Certified correlations of the spin-(½, 3/2) Heisenberg zigzag ladder with unequal legs

Each cell n ∈ ℤ has spins aₙ and bₙ of lengths ½ and 3/2 (ħ = 1), and

H = Σₙ [aₙ·bₙ + bₙ·aₙ₊₁ − 0.75 aₙ·aₙ₊₁ + 0.5 bₙ·bₙ₊₁].

Bound the mean of O = bₙ·bₙ₊₂, averaged over n, in every ground state, and then other correlations.

Bounds, including those on probabilities, are rounded outwards (lower ones down, upper ones up). Widths and probabilities come from the printed bounds.

The spectrum of O runs from −3.75 to 2.25. A matrix-product state of bond dimension χ = 48 has energy at most U = −2.092 per cell. A ground state of H is a trial state for H + tΣₙO, so if that operator's energy is at least L(t), then t⟨O⟩ ≥ L(t) − U.

For t = 0.25, that operator is the sum of the translates of

K = 0.45 a₂·b₂ + 0.55 a₃·b₃ + 0.55 b₁·a₂ + 0.45 b₂·a₃ − 0.75 a₂·a₃ + 0.25 b₁·b₂ + 0.25 b₂·b₃ + 0.25 b₁·b₃.

The lowest sectors of K begin at −2.5685 for total spin ½, −2.213 for 3/2 and −1.543 for 5/2. So ⟨O⟩ ≥ (−2.569 + 2.092)/0.25 ≥ −1.908.

Averaged over translations, any state's density matrix on the consecutive sites a₁, b₁, a₂, b₂, a₃, b₃, a₄, b₄ (written a₁…b₄) has equal marginals on its first and last six spins. Minimizing the energy over all such matrices, at round values of t picked with hindsight from the optimization below, gives:

t | L(t) | ⟨O⟩
−5 | −13.322 | ≤ 2.246
−2 | −6.583 | ≤ 2.246
−1 | −4.347 | ≤ 2.255
0.05 | −2.0892 | ≥ 0.056
0.1 | −2.0383 | ≥ 0.537
0.2 | −2.2302 | ≥ −0.691

With t optimized for each side, and shown rounded, the interval closes as follows. Each row rests on separate certificates, which are not printed. Widths are fractions of the operator's spectral range.

best cluster tried of each length, by L(0) | L(0) | best t (lower, upper) | ⟨O⟩ | width | time
b₁…b₃ | −2.216 | 0.05634, −19 | −0.361 to 2.25 | 44% | 0.2 s
a₁…b₃ | −2.184 | 0.04942, −3.1 | −0.197 to 2.246 | 41% | 0.2 s
b₁…b₄ | −2.180 | 0.0848, −2.63 | 0.690 to 2.245 | 26% | 0.9 s
a₁…b₄ | −2.180 | 0.08484, −2.63 | 0.692 to 2.245 | 26% | 3 s

Without any U, a₁…b₄ allows −3.75 to 2.25; with U = −1.562 (χ = 1), −3.139 to 2.25; with U = −1.919 (χ = 2), −1.178 to 2.25; with U = −2.041 (χ = 4), 0.091 to 2.25; with U = −2.068 (χ = 8), 0.409 to 2.25.

The same method bounds other means. The last two columns, from the density matrix that gives L(0) and from the trial state, are uncertified.

operator | spectral range | proved on a₁…b₄ | width | at L(0) | trial state
aₙ·bₙ | 2 | −1.059 to 0.137 | 60% | −0.474 | −0.480
aₙ·aₙ₊₁ | 1 | 0.083 to 0.25 | 17% | 0.207 | 0.186
bₙ·bₙ₊₁ | 6 | −2.456 to −1.538 | 15% | −2.151 | −1.987
aₙ·bₙ₊₁ | 2 | −0.556 to 0.194 | 38% | −0.195 | −0.118
aₙ·aₙ₊₂ | 1 | −0.134 to 0.249 | 38% | 0.176 | 0.122
bₙ·bₙ₊₂ | 6 | 0.692 to 2.245 | 26% | 1.892 | 1.405
aₙ·bₙ₊₂ | 2 | −0.556 to 0.301 | 43% | −0.195 | −0.139
aₙ·aₙ₊₃ | 1 | −0.291 to 0.25 | 54% | 0.207 | 0.087
bₙ·bₙ₊₃ | 6 | −2.639 to −0.034 | 43% | −2.151 | −0.905

These averages over n have consequences. The spins aₙ and bₙ add up to 1 with mean probability 30.6 to 90.5%. The signs of ⟨aₙ·bₙ⟩, ⟨aₙ·bₙ₊₁⟩, ⟨aₙ·aₙ₊₂⟩, ⟨aₙ·bₙ₊₂⟩ and ⟨aₙ·aₙ₊₃⟩ stay open.